Energy bounds for the spin-½ transverse-field Ising chain with bonds from the substitution A → ABAB, B → A

An infinite chain has spins Sₙ of length ½ (ħ = 1). A bond of type A adds −SˣₙSˣₙ₊₁ to H, and one of type B adds −0.5 SˣₙSˣₙ₊₁. Each site adds −0.25 Sᶻₙ. The letters are those of the infinite word that A → ABAB, B → A generates. Bound the ground-state energy per site, e.

Bounds are rounded outwards (lower ones down, upper ones up). Gaps come from the printed bounds.

The word begins ABABAABABAABABABABAABABA. The letter counts transform by [[2, 1], [2, 0]], with leading eigenvalue 1 + √3, so A and B have frequencies √3/3 and (3 − √3)/3. Counting longer words in the substituted ones gives theirs likewise. Share each term equally among the windows of three spins that hold it. H is the sum of the windows' operators, so e is at least the mean of their lowest levels.

bonds | frequency | operator | lowest level
AA | (−3 + 2√3)/3 | −0.5 Sˣ₁Sˣ₂ − 0.5 Sˣ₂Sˣ₃ − (1/12) Sᶻ₁ − (1/12) Sᶻ₂ − (1/12) Sᶻ₃ | −0.2715
AB | (3 − √3)/3 | −0.5 Sˣ₁Sˣ₂ − 0.25 Sˣ₂Sˣ₃ − (1/12) Sᶻ₁ − (1/12) Sᶻ₂ − (1/12) Sᶻ₃ | −0.2192
BA | (3 − √3)/3 | −0.25 Sˣ₁Sˣ₂ − 0.5 Sˣ₂Sˣ₃ − (1/12) Sᶻ₁ − (1/12) Sᶻ₂ − (1/12) Sᶻ₃ | −0.2192

So e ≥ −0.2273.

On four spins equal shares give −0.2242. Shares may depend on the word, if they still add up along the chain. These optimized and rounded ones do better:

bonds | frequency | operator | lowest level
AAB | (−3 + 2√3)/3 | −0.34 Sˣ₁Sˣ₂ − 0.66 Sˣ₂Sˣ₃ − 0.24 Sˣ₃Sˣ₄ − 0.06 Sᶻ₁ − 0.12 Sᶻ₂ − 0.18 Sᶻ₃ − 0.03 Sᶻ₄ | −0.3459
ABA | (3 − √3)/3 | −0.02 Sˣ₂Sˣ₃ − 0.01 Sᶻ₄ | −0.01
BAA | (−3 + 2√3)/3 | −0.24 Sˣ₁Sˣ₂ − 0.66 Sˣ₂Sˣ₃ − 0.34 Sˣ₃Sˣ₄ − 0.02 Sᶻ₁ − 0.16 Sᶻ₂ − 0.12 Sᶻ₃ − 0.05 Sᶻ₄ | −0.3380
BAB | 2 − √3 | −0.24 Sˣ₁Sˣ₂ − Sˣ₂Sˣ₃ − 0.24 Sˣ₃Sˣ₄ − 0.02 Sᶻ₁ − 0.22 Sᶻ₂ − 0.22 Sᶻ₃ − 0.03 Sᶻ₄ | −0.4172

So e ≥ −0.2219.

From above, cut the chain into blocks in symmetrized ground states, so that cut bonds average to zero. For example, open blocks have ground energies −0.354 for A, −0.280 for B, −0.766 for AAB, −0.757 for ABA and −0.679 for BAB. Optimized cuts give e ≤ −0.168 for blocks of up to 2 spins, −0.190 for 4, −0.199 for 6, −0.204 for 8, −0.207 for 10, −0.2094 for 12 and −0.2107 for 14. With up to six, the main blocks are ABAA (49% of the spins), AABA (28%) and ABABA (17%). After 7 substitutions A and B become blocks of 1552 and 568 spins that tile the chain with the frequencies of A and B. On them, matrix-product states of bond dimension 16 have energies of at most −338.100 and −123.589, so the mean energy over the mean length gives e ≤ −0.21779.

In the optimized lower bounds below, each window may pass to the next any operator on their common spins, which can beat the shares printed above. A gap is the distance to −0.21779, as a fraction of |e| ≈ 0.21779.

spins | words | equal shares | gap | optimized | gap | time
3 | 3 | −0.2273 | 4.4% | −0.2232 | 2.5% | 0.07 s
4 | 4 | −0.2242 | 2.9% | −0.2200 | 1.0% | 0.1 s
5 | 5 | −0.2226 | 2.2% | −0.2189 | 0.51% | 0.3 s
6 | 6 | −0.2217 | 1.8% | −0.21835 | 0.26% | 1 s

Hence −0.21835 ≤ e ≤ −0.21779. The lower bound comes from the optimized windows of six spins in this table, by a separate certificate that is not printed.